Proving Temple's hypothesis for ¹A′, ³A′ and ³A″ in HeH₃³⁺ (R × 5R/4 rectangle, R = 1.5 bohr)

Two electrons move in the continuum around fixed nuclei: He, H(1), H(2) and H(3) go round a rectangle, whose side He–H(1) is R and whose side H(1)–H(2) is 5R/4, where R = 1.5. In atomic units Ĥ = h₁ + h₂ + 1/r₁₂, with h = −∇²/2 − 2/r_He − 1/r_H(1) − 1/r_H(2) − 1/r_H(3). Energies omit the nuclear repulsion, 1/1.5 + 2/1.5 + 1/1.875 + 2/1.875 + 1/2.401 + 2/2.401 ≈ 4.849. The point group is Cs, with He at (0.96, 0, 0), H(1) at (0.02, 1.17, 0), H(2) at (−1.44, 0, 0) and H(3) at (−0.50, −1.17, 0). In each of the sectors ¹A′ (totally symmetric), ³A′ and ³A″ (transforming like z), the levels are E₀ ≤ E₁ ≤ …, with each multiplet counted once. How much repulsion must a bound on E₁ keep for Temple's inequality to bound E₀?

Bounds are rounded outwards (lower ones and ρ down, upper ones up). Gaps and widths come from the printed numbers, and the gaps are rounded up.

For a normalized ψ of K symmetrized correlated Gaussians, λ = ⟨Ĥ⟩ is an upper bound and r = (Ĥ − λ)ψ is the residual. If λ < ρ ≤ E₁, then (Ĥ − E₀)(Ĥ − ρ) ≥ 0, which gives Temple's E₀ ≥ λ − ‖r‖²/(ρ − λ). Even with half its kinetic energy, h is certified to stay above −6.2. So with T the electrons' kinetic energy and any s > 0, Ĥ + c ≥ (T + s)/2 for c = 12.4 + s/2. Dividing the product by Ĥ + c discounts the residual's short wavelengths, and gives the weighted bound E₀ ≥ λ − μ(ρ + c)/(ρ − λ) for a certified μ ≥ 2⟨r|(T + s)⁻¹|r⟩. Both norms are rounded up far enough to cover the rounding of λ.

The states of h below −0.94 are counted by the eigenvalues above 1 of its Birman–Schwinger kernel. Expanding that in 1540 Sturmians, with a bound on the rest, shows that eigenvalue number 14 is at most 0.961, so there are only 13: 9×a′ + 4×a″. Gaussian orbitals |i⟩ approximate those, and 8×a′ + 3×a″ more, marked °, allow for correlation. Bounds on their residuals prove h ≥ Σ eᵢ|i⟩⟨i| − 0.94(1 − P), where P projects on all 24. These are the main ones used below, with their radius about the centre of charge, their mean inverse distance from each kind of centre (which shows where they sit) and their e:

orbital | √⟨r²⟩ | ⟨1/r_He⟩ | ⟨1/r_H(1)⟩ | ⟨1/r_H(2)⟩ | ⟨1/r_H(3)⟩ | e
1a′ | 1.17 | 1.87 | 0.75 | 0.47 | 0.58 | −3.690
2a′ | 1.52 | 0.76 | 0.61 | 0.99 | 0.89 | −2.631
3a′ | 1.64 | 0.66 | 1.05 | 0.53 | 0.73 | −2.298
1a″ | 1.87 | 0.64 | 0.56 | 0.48 | 0.52 | −1.843
4a′ | 2.0 | 0.58 | 0.61 | 0.90 | 0.69 | −1.693
5a′ | 2.5 | 0.61 | 0.49 | 0.39 | 0.43 | −1.543
2a″ | 2.6 | 0.47 | 0.41 | 0.47 | 0.45 | −1.264
3a″ | 2.7 | 0.42 | 0.46 | 0.38 | 0.42 | −1.190
8a′ | 3.1 | 0.40 | 0.36 | 0.43 | 0.40 | −1.178
9a′ | 3.5 | 0.36 | 0.44 | 0.33 | 0.37 | −1.099
4a″ | 3.8 | 0.35 | 0.33 | 0.30 | 0.31 | −0.977
11a′° | 2.4 | 0.78 | 0.56 | 0.50 | 0.67 | −0.779
16a′° | 2.6 | 0.93 | 0.51 | 0.53 | 0.61 | −0.455
17a′° | 2.6 | 0.93 | 0.74 | 0.47 | 0.54 | −0.364

Without repulsion a configuration has its bare energy, the sum of its e. A state with an electron outside P is only known to lie above −3.690 − 0.94 = −4.630, a ceiling on every bound from these orbitals. Bazley's projection restores part of the repulsion: by Cauchy–Schwarz, 1/r₁₂ is at least the operator that is (Q r₁₂ Q)⁻¹ on a set Q of configurations and 0 elsewhere, so that replacement lowers every level. A bound is set either by an eigenvalue of the matrix inside Q or by something left outside. Q starts from the lowest two configurations. Each later step adds the lowest one outside if that holds the bound down, and otherwise the one that gains most at that step. The first few give a certificate: with their bare energies D on a diagonal and a rounded matrix M ≥ Q r₁₂ Q, completing squares in D + M⁻¹ − x leaves as many negative ones as there are eigenvalues below x. That is done with the exact M⁻¹ and shown rounded, without terms under 0.0005, and rounding M and x can leave it a little below the table's row for the same configurations. The conclusions use each table's last row, and not these short certificates. Each table also shows how far below λ the two bounds on E₀ fall with that ρ, rounded up.

¹A′ has 17·18/2 (a′⊗a′) + 7·8/2 (a″⊗a″) = 181 configurations. With K = 256 (34 s), λ = −6.369510, ‖r‖² = 0.115, s = 2, c = 13.4 and μ = 1.98×10⁻⁵.

added to Q | its bare energy | ρ set by | ρ | ρ − λ | Temple gap | weighted gap
nothing |  | 1a′ 2a′ | −6.321 | 0.048510 | 2.38 | 0.002890
(1a′)² | −3.690 − 3.690 = −7.380 | 1a′ 2a′ | −6.321 | 0.048510 | 2.38 | 0.002890
1a′ 2a′ | −3.690 − 2.631 = −6.321 | 1a′ 3a′ | −5.988 | 0.381510 | 0.302 | 0.000385
1a′ 3a′ | −3.690 − 2.298 = −5.988 | Q's matrix | −5.723 | 0.646510 | 0.178 | 0.000236
1a′ 4a′ | −3.690 − 1.693 = −5.383 | Q's matrix | −5.713 | 0.656510 | 0.176 | 0.000232
1a′ 16a′° | −3.690 − 0.455 = −4.145 | Q's matrix | −5.707 | 0.662510 | 0.174 | 0.000230
1a′ 8a′ | −3.690 − 1.178 = −4.868 | Q's matrix | −5.699 | 0.670510 | 0.172 | 0.000228
all 181 |  | Q's matrix | −5.646 | 0.723510 | 0.159 | 0.000213

Dropping the repulsion already gives ρ > λ. For the first three, with x = −5.724:

rows of M | rows of M⁻¹, to four decimals | diagonal of D + M⁻¹ − x
1.165  −0.307  −0.049 | 0.9000  0.1525  0.0338 | −0.7560
−0.307  1.833  −0.094 | 0.1525  0.5729  0.0354 | −0.0241
−0.049  −0.094  1.731 | 0.0338  0.0354  0.5806 | 0.3166

The quadratic form is about −0.756(v₁ − 0.202v₂ − 0.045v₃)² + 0.318(v₃ + 0.133v₂)² + 0.0010v₂². Outside Q nothing is below 1a′ 4a′ at −5.383, so E₁ ≥ −5.724, against the table's −5.723.

³A′ has 17·16/2 (a′⊗a′) + 7·6/2 (a″⊗a″) = 157 configurations. With K = 256 (34 s), λ = −5.807889, ‖r‖² = 0.106, s = 2, c = 13.4 and μ = 2.44×10⁻⁵.

added to Q | its bare energy | ρ set by | ρ | ρ − λ | Temple gap | weighted gap
nothing |  | 1a′ 3a′ | −5.988 | −0.180111 | no bound | no bound
1a′ 2a′ | −3.690 − 2.631 = −6.321 | Q's matrix | −5.852 | −0.044111 | no bound | no bound
1a′ 3a′ | −3.690 − 2.298 = −5.988 | Q's matrix | −5.487 | 0.320889 | 0.331 | 0.000602
1a′ 9a′ | −3.690 − 1.099 = −4.789 | Q's matrix | −5.481 | 0.326889 | 0.325 | 0.000592
1a′ 17a′° | −3.690 − 0.364 = −4.054 | Q's matrix | −5.475 | 0.332889 | 0.319 | 0.000581
3a′ 5a′ | −2.298 − 1.543 = −3.841 | Q's matrix | −5.469 | 0.338889 | 0.313 | 0.000572
3a′ 11a′° | −2.298 − 0.779 = −3.077 | Q's matrix | −5.466 | 0.341889 | 0.311 | 0.000567
all 157 |  | Q's matrix | −5.445 | 0.362889 | 0.293 | 0.000535

In this order it takes two configurations to lift ρ above λ. For the first three, with x = −5.482:

rows of M | rows of M⁻¹, to four decimals | diagonal of D + M⁻¹ − x
2.132  −0.054  0.003 | 0.4694  0.0128  0.0009 | −0.3696
−0.054  1.998  −0.345 | 0.0128  0.5097  0.0511 | 0.0037
0.003  −0.345  3.437 | 0.0009  0.0511  0.2961 | 0.9891

The quadratic form is about 0.989(v₃ + 0.001v₁ + 0.052v₂)² − 0.370(v₁ − 0.035v₂)² + 0.0015v₂². Outside Q nothing is below 1a′ 4a′ at −5.383, so E₁ ≥ −5.482, against the table's −5.481.

³A″ has 17·7 (a′⊗a″) = 119 configurations. With K = 256 (62 s), λ = −5.007615, ‖r‖² = 0.0998, s = 2, c = 13.4 and μ = 3.77×10⁻⁵.

added to Q | its bare energy | ρ set by | ρ | ρ − λ | Temple gap | weighted gap
nothing |  | 1a′ 2a″ | −4.954 | 0.053615 | 1.87 | 0.005939
1a′ 1a″ | −3.690 − 1.843 = −5.533 | 1a′ 2a″ | −4.954 | 0.053615 | 1.87 | 0.005939
1a′ 2a″ | −3.690 − 1.264 = −4.954 | 1a′ 3a″ | −4.880 | 0.127615 | 0.783 | 0.002517
1a′ 3a″ | −3.690 − 1.190 = −4.880 | 1a′ 4a″ | −4.667 | 0.340615 | 0.293 | 0.000967
1a′ 4a″ | −3.690 − 0.977 = −4.667 | ceiling | −4.630 | 0.377615 | 0.265 | 0.000876

Dropping the repulsion already gives ρ > λ. For the first three, with x = −4.577:

rows of M | rows of M⁻¹, to four decimals | diagonal of D + M⁻¹ − x
2.10  −0.28  −0.06 | 0.4831  0.0497  0.0104 | −0.4729
−0.28  2.72  0.00 | 0.0497  0.3728  0.0011 | −0.0042
−0.06  0.00  2.78 | 0.0104  0.0011  0.3599 | 0.0569

The quadratic form is about −0.473(v₁ − 0.105v₂ − 0.022v₃)² + 0.0572(v₃ + 0.038v₂)² + 0.0009v₂². Outside Q nothing is below 1a′ 4a″ at −4.667, so E₁ ≥ −4.667.

Below, E₀ is enclosed by λ and the smallest gap. Separate Ritz calculations bound E₁ from above. The width of E₀'s enclosure is given relative to the ionization energy (the ion's ground energy, from a separate trial function, less this level's upper bound: −3.689 + 6.369 = 2.680 for ¹A′, −3.689 + 5.807 = 2.118 for ³A′, −3.689 + 5.007 = 1.318 for ³A″).

sector | leading configurations of E₀ → E₁ (uncertified) | E₀ | width | E₁ | E₁ − E₀
¹A′ | (1a′)² (89%) → 1a′ 2a′ (81%) | [−6.369723, −6.369510] | 0.0079% | [−5.646, −5.599] | [0.723, 0.771]
³A′ | 1a′ 2a′ (98%) → 1a′ 3a′ (98%) | [−5.808424, −5.807889] | 0.025% | [−5.445, −5.434] | [0.362, 0.375]
³A″ | 1a′ 1a″ (96%) → not identified | [−5.008491, −5.007615] | 0.066% | [−4.63, −4.523] | [0.377, 0.486]

The second Ritz value of ψ's Gaussians, −5.425 in ³A′, is above E₁ and would be a false ρ. The lowest triplet is ³A′, as the same methods give ³A″ ≥ −5.008491.